Heat-bath dynamics of the paths of a 3-state Markov chain

A doubly infinite sequence of the letters a, b, c is a stationary Markov chain, whose transition matrix is [[3,2,1], [0,1,5], [1,3,2]]/6. At rate 1 each site is redrawn given all the others. Bound the generator's gap Δ in equilibrium.

All bounds are rounded outwards (lower ones down, upper ones up). The percentage width comes from the printed bounds, as does the percentage after “at least”, which is rounded down.

Minus the generator is H = Σhᵢ, with projectors hᵢ = 1 − (conditional average over site i). In each context, with a dot for that site, the odds of a:b:c are
9:0:1 in a·a
6:2:3 in a·b
3:10:2 in a·c
0:1:15 in b·b
0:1:2 in b·c
3:0:2 in c·a
2:3:6 in c·b
1:15:4 in c·c
Elsewhere its value is forced.
The moves connect all fillings of 2 or more sites, so only constants are invariant.

Path coupling gives Δ ≥ κ if a one-site difference between two copies always heals faster, by κ, than it spreads. The same update rule extends to forbidden configurations, so the copies may pass through those. The difference heals at rate 1, and spreads at the total variation by which it shifts a neighbour's law. When the site beyond is a, b, c, that is:
difference | left | right | worst total
a/b | 39/110, 1/16, 23/55 | 9/10, 117/176, 8/15 | 29/22
a/c | 7/10, 1/3, 3/4 | 3/10, 4/11, 3/20 | 49/44
b/c | 16/33, 13/48, 21/44 | 3/5, 69/176, 7/15 | 179/165
So κ = 1 − 29/22 = −7/22, which fails.

On 2 free sites (in parentheses) between fixed ones, the slowest blocks of H are
a(aa,ac,bc,ca,cc)a: [[6,−3,0,−3,0], [−27,51,−20,0,−4], [0,−6,10,0,−4], [−27,0,0,39,−12], [0,−6,−20,−18,44]]/30, characteristic polynomial x(x − 1)(x − 2)(100x² − 200x + 39), eigenvalues 0, (10 − √61)/10, 1, (10 + √61)/10, 2
a(aa,ab,ac,bb,bc,ca,cb,cc)b: [[1464,−480,−720,0,0,−264,0,0], [−1440,3360,−720,−480,0,0,−720,0], [−1440,−480,4032,0,−1760,0,0,−352], [0,−1440,0,4635,−2475,0,−720,0], [0,0,−528,−165,1045,0,0,−352], [−2376,0,0,0,0,4536,−720,−1440], [0,−1440,0,−480,0,−480,3840,−1440], [0,0,−528,0,−1760,−480,−720,3488]]/2640, characteristic polynomial x(x − 2)³(2662x⁴ − 10648x³ + 14784x² − 8272x + 1501), eigenvalues 0, 0.350, 0.845, 1.15, 1.65, …
c(aa,ac,bc,ca,cc)a: [[10,−2,0,−8,0], [−18,37,−15,0,−4], [0,−1,5,0,−4], [−12,0,0,20,−8], [0,−1,−15,−12,28]]/20, characteristic polynomial x(x − 1)(x − 2)(200x² − 400x + 77), eigenvalues 0, (20 − √246)/20, 1, (20 + √246)/20, 2

A short certificate, checked exactly, is M = 0.57{h₁,h₂} + 0.43{h₂,h₃} + {h₁,h₃} + ΣᵢΣ_P aᵢ(P) Pᵢ ≥ 0, where h = ΣP, with one projector P for each context:
context | a₁, a₂, a₃ | 1 − Σa
a·a | −0.05, 0.7, 0.24 | 0.11
a·b | 0.24, 0.5, 0.15 | 0.11
a·c | 0.43, 0.4, 0.06 | 0.11
b·b | 0.5, 0.2, 0.19 | 0.11
b·c | 0.2, 0.4, 0.29 | 0.11
c·a | 0.1, 0.45, 0.34 | 0.11
c·b | 0.25, 0.4, 0.24 | 0.11
c·c | 0.47, 0.35, 0.07 | 0.11
The anticommutators have total weight 1 at each distance up to 2, as in H², and farther terms commute and have products ≥ 0. So the translates of M add up to at most H² − 0.11H, and Δ ≥ 0.11.

The transfer matrix on a, b, c is [[3,2,1], [0,1,5], [1,3,2]]/6. From (x − 1)(36x² − 5) = 0 its top eigenvalue is 1, with left vector (5, 11, 15) and right (1, 1, 1). So P(aa) = 5/62, P(ab) = 5/93, P(ac) = 5/186, P(bb) = 11/186, P(bc) = 55/186, P(ca) = 5/62, P(cb) = 15/62, P(cc) = 5/31.

Upper bounds. A test function Σₓe^(ikx)uₓ gives Δ ≤ f/S, its Dirichlet form over its variance, per site. Below, [w] is 1 where the string w occurs and 0 elsewhere. For u = [a] at k = 0, f sums probability × rate × |change|² over one direction of each move that contributes: a(b→a)b 5/558 × 6/11 × 1; a(b→a)c 25/558 × 1/5 × 1; a(c→a)a 5/1116 × 9/10 × 1; a(c→a)b 5/372 × 6/11 × 1; a(c→a)c 5/558 × 1/5 × 1; c(b→a)b 5/124 × 2/11 × 1; c(b→a)c 25/124 × 1/20 × 1; c(c→a)a 5/186 × 3/5 × 1; c(c→a)b 5/62 × 2/11 × 1; c(c→a)c 5/93 × 1/20 × 1. S is the Fourier sum of the covariances at all distances, and both come from unrounded values. The best few distinct bounds from each length of string, with k the best multiple of π/2 or π/3 for each u:
u | mean | covariance at distance 0, 1, … | k | S | f | Δ ≤
[a] | 5/31 | 130/961, 105/1922, 325/17298 | 0 | 0.306 | 425/5456 | 0.255
[b] | 11/31 | 220/961, −385/5766, 275/8649 | π | 440/961 | 0.144 | 0.315
[c] | 15/31 | 240/961, −70/961, 100/2883 | π | 480/961 | 0.1595 | 0.320
[b] − [c] | −4/31 | 790/961, −1925/5766, 0.114 | π | 1790/961 | 0.529 | 0.285
[aa] | 5/62 | 285/3844, 65/1922, 105/7688 | 0 | 0.1844 | 113/2046 | 0.300
[bc] | 55/186 | 0.208, −0.0874, 275/7688 | π | 0.4944 | 0.2060 | 0.417
[aaa] | 5/124 | 595/15376, 285/15376, 65/7688 | 0 | 0.1033 | 617/16368 | 0.365
[cbc] | 25/124 | 0.161, −625/15376, 125/2883 | π | 0.372 | 0.136 | 0.366
Optimizing u on 2, 3, 4, 5, 6 sites (5, 13, 34, 89, 233 parameters, 0.4 s) gives Δ ≤ 0.237, 0.2164, 0.2140, 0.2134, 0.2132 at k = 0.

Lower bounds. Let εₘ be the least nonzero level of m consecutive terms with the worst fixed boundary. Terms more than 1 apart commute, so their products are ≥ 0, and ‖h‖ ≤ 1. Squaring the block and adding its translates, as Knabe did, then gives Δ ≥ (mεₘ − 1)/(m − 1). Gosset and Mozgunov's weights j(m + 1 − j) on the terms give (28/27)(ε₆ − 3/28) at m = 6. More flexibly, a semidefinite program makes Σᵢⱼhᵢhⱼ/(m − |i − j|) − γΣhᵢ/m + Y⊗1 − 1⊗Y ≥ 0 on the block, where Y acts on the excited states of m − 1 terms, within each class of strings that they connect. Over all translates Y cancels and only distant products are missing, so H² ≥ γH and Δ ≥ γ.
m | largest matrix | εₘ ≥ | that boundary | Knabe | Gosset–Mozgunov | unknowns in Y | γ | seconds
2 | 8 | 0.2157 | c…a | none | none | 16 | 0.00274 | 0.06
3 | 21 | 0.1977 | a…a | none | none | 155 | 0.174 | 0.1
4 | 55 | 0.1818 | a…a | none | none | 1180 | 0.198 | 1
5 | 144 | 0.1816 | a…a | none | 0.0423 | 8394 | 0.2085 | 103
6 | 377 | 0.1825 | a…a | 0.019 | 0.0781 | – | not run | 0.6

What mattered at m = 4. Each version of that inequality is limited by a worst block state (uncertified), whose products at distance 0, 1, … add up to about the best γ, in units of its energy. With Y = 0 it has 11, 25, 40, 24% of its energy on successive terms, whereas Y forces equal shares.
version | % of its energy in the leading contexts | products by distance | γ
Y = 0 | a·a: 32, a·c: 29, c·a: 22, c·c: 9, the rest: 8 | 1.000, −1.129, 0.065, 0.001 | none
no products beyond distance 1 | a·c: 36, a·a: 34, c·a: 15, a·b: 7, the rest: 8 | 1.0000, −0.9520 | 0.0479
full | a·c: 27, a·a: 20, c·a: 18, a·b: 16, the rest: 19 | 1.000, −0.884, 0.074, 0.008 | 0.198

So 0.2085 ≤ Δ ≤ 0.2132, a width of 2.2% of the upper bound. The level ε₆ ≤ 0.1826, with 3, 9, 17, 24, 31, 16% of its energy on successive terms, lies at least 12% below Δ: the ends put it inside the bulk gap.